Weighted cluster bounds for the extended Hubbard model on the Lieb lattice at n = 1

Spin-½ electrons move on an infinite two-dimensional lattice with sites A, B and C in each cell. Each cell's bonds, with the far end's cell offset in brackets, are A–B, A–C, B–A(1,0), C–A(0,1). Coordination numbers are 4 for A, and 2 for B and C.

  H = Σ_bonds [−t T_ij + V q_i q_j] + Σ_sites (U/2) q_i²,

with T_ij = Σ_σ (c†_iσ c_jσ + h.c.) and q_i = n_i − 1. Here t = 1, V = 3 and U = 4. There is n = 1 electron per site, and e is the ground-state energy per site. How well do clusters of 2 to 8 sites bound e from below?

Bounds are rounded outwards (lower ones down, upper ones up), and levels are rounded down unless marked “about”. Unless stated otherwise, gaps and percentages come from the printed numbers.

Single bonds. Sharing each site's terms equally among its bonds writes H as a sum of two-site operators h.
  4 per cell (1 = A, 2 = B): h = −T_12 + 3 q_1 q_2 + 0.5 q_1² + q_2². Its covalent and even ionic singlets form [[0, −2], [−2, −1.5]]. With N = 0 to 4 electrons the lowest levels are 4.5, 0.75 − 0.25√17 ≥ −0.2808, −0.75 − 0.25√73 ≥ −2.8861, 0.75 − 0.25√17 ≥ −0.2808 and 4.5.
The minima add, so e ≥ 4 × (−2.8861)/3 ≥ −3.8482.

Upper bounds come from trial states. Uncorrelated sites, filled at random so as to minimize just the on-site terms, have energy 0. A Hartree–Fock state in a tripled cell (local spins up to 0.27, a net spin of 0.06 per site, densities that differ by up to 1.85 on equivalent sites) gives e ≤ −1.27889. Separate strips holding 15/16 of the bonds, in matrix-product states of bond dimension 120, give e ≤ −1.61405. Large domains of trial states with densities 2/3 and 4/3 give e ≤ −2.23644. A gap is the distance from a lower bound to −2.23644, relative to the energy 2.23644 gained over the uncorrelated sites.

Anderson's clusters. Averaging a ground state over the lattice's symmetries keeps its energy and gives equivalent terms equal means. The equivalent sites are B ~ C. So if a cluster operator h has the same total coefficient, for each type of term, as one cell of H, then 3e = ⟨h⟩, which is at least the lowest level λ of h over all sectors of particle number and Sᶻ. Particle–hole symmetry makes a chemical potential unnecessary. A cluster's means refer to the lowest state of h, or to a mixture if there are several. The table gives the lower bound on e when each total is shared equally, and when the shares are optimized. Sites are named by position, so B10 is site B of cell (1,0).
row | sites | shape | bonds | largest sector | equal weights | optimized | gap | seconds
(a) | A00 B00 C00 | path | 2 | 9 | −2.62766 | −2.62766 | 17% | <0.1
(b) | A00 B00 A10 | path | 2 | 9 | −2.68254 | −2.68254 | 20% | <0.1
(c) | B01 C10 A11 B11 | star | 3 | 36 | −2.38916 | −2.38916 | 6.8% | <0.1
(d) | A00 B00 C00 A01 | path | 3 | 36 | −2.68579 | −2.53595 | 13% | <0.1
(e) | B01 C10 A11 B11 C11 | star | 4 | 100 | −2.28400 | −2.28400 | 2.1% | <0.1
(f) | A01 B01 C10 A11 B11 C11 | tree | 5 | 400 | −2.35457 | −2.24281 | 0.28% | 0.4
(g) | B00 B01 A10 B10 C10 A11 B11 | tree | 6 | 1225 | −2.36253 | −2.31180 | 3.4% | 0.7
(h) | A01 B01 A10 C10 A11 B11 C11 | tree | 6 | 1225 | −2.40841 | −2.24075 | 0.19% | 1
(i) | A00 B00 C00 A01 B01 A10 C10 A11 | 8-ring | 8 | 4900 | −2.43221 | −2.43221 | 8.8% | 1
(j) | A01 B01 A10 C10 A11 B11 C11 A12 | tree | 7 | 4900 | −2.45905 | −2.23988 | 0.15% | 9
With equal weights (d), (f), (g), (h), (i) and (j) each lose to some smaller cluster. Optimized, (f) with 6 sites beats every equal-weight row. At equal size, optimized (j) beats (i) despite having fewer bonds.

Number the sites as listed, from 1. Row (d) has bonds 12 13 34. Its optimized weights round to
  h = −0.81 T_12 − 2 T_13 − 1.19 T_34 + 0.57 q_1² + 1.43 q_4² + 2.25 q_2² + 1.75 q_3² + 2.18 q_1 q_2 + 6 q_1 q_3 + 3.82 q_3 q_4.
With 0, 1, 2, … electrons the lowest levels are about 18.00, 5.23, −3.58, −7.605, −7.608, −7.605, −3.58, 5.23, 18.00. The proved minimum gives e ≥ −7.60784/3 ≥ −2.53595.

Row (f) has bonds 12 24 34 45 46. Its optimized weights round to
  h = −0.619 T_12 − 0.991 T_24 − 2.39(T_34 + T_45 + T_46)/3 + 0.001 q_1² + 1.999 q_4² − 0.905 q_2² + 4.905(q_3² + q_5² + q_6²)/3 − 0.058 q_1 q_2 + 6.508 q_2 q_4 + 5.55(q_3 q_4 + q_4 q_5 + q_4 q_6)/3.
The levels are about 18.00, 3.66, −6.729, −6.729, −6.728, −6.65, −6.728, −6.65, −6.728, −6.729, −6.729, 3.66, 18.00. The proved minimum gives e ≥ −6.72881/3 ≥ −2.24294. A separate certificate, not shown, has less rounded coefficients, and its own minimum over all particle numbers gives −2.24281.

Row (h) has bonds 12 25 34 45 56 57. In its certificate, h is the sum over rows of the coefficient times the average of the operators.
operators | equal share | mean at equal shares (uncertified) | optimized coefficient, rounded
T_ij, total −4:
  T_12, T_34 | 1/3 | 1.05 | −0.649
  T_25, T_45 | 1/3 | 0.30 | −1.851
  T_56, T_57 | 1/3 | 0.45 | −1.5
q_i² on A, total 2:
  q_1², q_3² | 2/3 | 0.86 | 0.005
  q_5² | 1/3 | 0.93 | 1.995
q_i² on B and C, total 4:
  q_2², q_4² | 1/2 | 0.85 | −0.047
  q_6², q_7² | 1/2 | 0.97 | 4.047
q_i q_j, total 12:
  q_1 q_2, q_3 q_4 | 1/3 | −0.85 | −0.056
  q_2 q_5, q_4 q_5 | 1/3 | −0.79 | 7.693
  q_5 q_6, q_5 q_7 | 1/3 | −0.92 | 4.363
The levels are about 18.00, 3.68, −6.713, −6.718, −6.722, −6.722, −6.722, −6.722, −6.722, −6.722, −6.722, −6.718, −6.713, 3.68, 18.00. The proved minimum gives e ≥ −6.72226/3 ≥ −2.24076. A separate certificate with less rounded coefficients gives −2.24075. Equal weights let ⟨T_12⟩ exceed ⟨T_25⟩ by 0.75, and the optimum brings both to about 0.36.

Reweighting (h) gains 0.16766, or 97% of its gap at equal weights. By the unrounded bounds of separate runs, reweighting only T_ij gives 63% of that gain, only q_i q_j gives 60% and only q_i² gives 27%. Reweighting all but T_ij gives 76%, all but q_i q_j gives 98% and all but q_i² gives over 99%.

The gap 0.00431 of (h) splits among the terms of H by the difference of their uncertified means:
term | coefficient per site | mean in the bound | in the best trial state | part of the gap
T_ij | −4/3 | 0.35828 | 0.34645 | 0.0158
q_i² on A | 2/3 | 0.93574 | 0.93952 | 0.0025
q_i² on B and C | 4/3 | 0.96744 | 0.96927 | 0.0024
q_i q_j | 4 | −0.91920 | −0.92331 | −0.0164

Result: −2.23988 ≤ e ≤ −2.23644, a gap of 0.15%. The lower bound comes from row (j), by a separate certificate that is not shown. The best single-domain mean-field energy found, −1.27889, is too high by 0.95755 to 0.96099.